Five strictly correlated electrons in a row of four Gaussian dots

On a continuous line, the density ρ is a sum of normalized peaks, with weights 1 for exp(−0.5x²), 2 for exp(−(x − 2)²), 1 for exp(−0.5(x − 6)²) and 1 for exp(−(x − 9)²). Pairs at distance d repel with w = 1/d. V is the least mean repulsion of any plan, a joint distribution of the five positions with density ρ.

Bounds on the repulsion are rounded outwards (lower ones down, upper ones up), but the terms of a sum to the nearest. Gaps come from the printed numbers.

Let N(x) be the mean number to the left of x. For falling, convex w, Seidl's plan is optimal (Colombo, De Pascale and Di Marino): draw t uniformly from (0, 1), and put the electrons where N(x) = t, t + 1, t + 2, t + 3 and t + 4. It keeps the count in every interval as steady as whole numbers allow. Here the electrons' territories meet at x = 1.00, 2.02, 3.76 and 7.76.

To bound its energy, cut t into K equal slices. Since w is convex, a pair's mean repulsion in a slice is at least w at its mean distance (Jensen), and at most the chord of w there, drawn across all distances that the positions' ranges allow (w at the least, if they are unbounded). For K = 5, with the chords from unrounded positions:
t | ranges of the positions | mean positions | repulsion ≥ | ≤
0 to 0.2 | −∞ to −0.84, 1.00 to 1.27, 2.02 to 2.19, 3.76 to 5.16, 7.76 to 8.42 | −1.40, 1.14, 2.10, 4.64, 8.13 | 0.394 + 0.286 + 0.166 + 0.105 + 1.042 + 0.286 + 0.143 + 0.394 + 0.166 + 0.287 ≥ 3.26 | 3.69
0.2 to 0.4 | −0.84 to −0.26, 1.27 to 1.49, 2.19 to 2.38, 5.16 to 5.75, 8.42 to 8.83 | −0.53, 1.38, 2.28, 5.47, 8.63 | 0.524 + 0.356 + 0.167 + 0.109 + 1.111 + 0.244 + 0.138 + 0.313 + 0.157 + 0.316 ≥ 3.43 | 3.54
0.4 to 0.6 | −0.26 to 0.22, 1.49 to 1.68, 2.38 to 2.60, 5.75 to 6.25, 8.83 to 9.18 | −0.013, 1.583, 2.486, 6.000, 9.003 | 0.627 + 0.400 + 0.166 + 0.111 + 1.107 + 0.226 + 0.135 + 0.285 + 0.153 + 0.333 ≥ 3.54 | 3.66
0.6 to 0.8 | 0.22 to 0.65, 1.68 to 1.85, 2.60 to 2.91, 6.25 to 6.84, 9.18 to 9.60 | 0.44, 1.76, 2.74, 6.53, 9.38 | 0.758 + 0.435 + 0.164 + 0.112 + 1.020 + 0.210 + 0.131 + 0.264 + 0.151 + 0.351 ≥ 3.59 | 3.74
0.8 to 1 | 0.65 to 1.00, 1.85 to 2.02, 2.91 to 3.76, 6.84 to 7.76, 9.60 to ∞ | 0.84, 1.93, 3.21, 7.27, 9.99 | 0.917 + 0.422 + 0.156 + 0.109 + 0.781 + 0.187 + 0.124 + 0.246 + 0.147 + 0.368 ≥ 3.45 | 3.88

Averaging over the slices, with the last upper bound standing for V in gap/V:
K | V ≥ | V ≤ | gap/V | time
1 | 3.36 | no bound | – | 0.02 s
2 | 3.42 | 5.01 | 46% | 0.03 s
5 | 3.454 | 3.702 | 7.1% | 0.06 s
20 | 3.4674 | 3.4871 | 0.57% | 0.2 s
100 | 3.46848 | 3.46993 | 0.042% | 1 s
500 | 3.468559 | 3.468712 | 0.0044% | 5 s

The dual certificate is the Kantorovich potential u, whose slope at x is the leftward force from the other electrons when one is at x. With u(−∞) = 0, uncertified and from unrounded positions:
x | ρ | N(x) | the others | u′ | u
−2 | 0.054 | 0.023 | 1.0, 2.0, 4.1, 7.9 | 0.21 | 0.86
−1 | 0.24 | 0.159 | 1.2, 2.2, 5.0, 8.3 | 0.34 | 1.12
0 | 0.42 | 0.505 | 1.6, 2.5, 6.0, 9.0 | 0.60 | 1.58
1 | 0.66 | 0.999 | 2.0, 3.7, 7.8, 11.1 | 1.13 | 2.43
2 | 1.2 | 1.977 | 1.0, 3.5, 7.6, 10.4 | −0.47 | 3.18
3 | 0.42 | 2.843 | 0.7, 1.9, 7.0, 9.7 | −0.92 | 2.05
4 | 0.075 | 3.018 | −2.1, 1.0, 2.0, 7.8 | −0.33 | 1.49
5 | 0.24 | 3.159 | −1.0, 1.2, 2.2, 8.3 | −0.13 | 1.28
6 | 0.40 | 3.500 | 0.0, 1.6, 2.5, 9.0 | −0.05 | 1.20
7 | 0.25 | 3.844 | 0.7, 1.9, 3.0, 9.7 | 0.01 | 1.18
8 | 0.26 | 4.056 | −1.6, 1.1, 2.1, 4.4 | −0.14 | 1.16
9 | 0.57 | 4.499 | 0.0, 1.6, 2.5, 6.0 | −0.16 | 1.01
10 | 0.21 | 4.921 | 0.9, 2.0, 3.2, 7.4 | −0.19 | 0.83

Moving the peaks, with their shapes fixed (K = 200):
centres | V ≥ | V ≤
0, 1, 3, 4.5 | 5.67673 | 5.67759
0, 1.5, 4.5, 6.75 | 4.28121 | 4.28186
0, 3, 9, 13.5 | 2.58114 | 2.58170
0, 4, 12, 18 | 2.14064 | 2.14136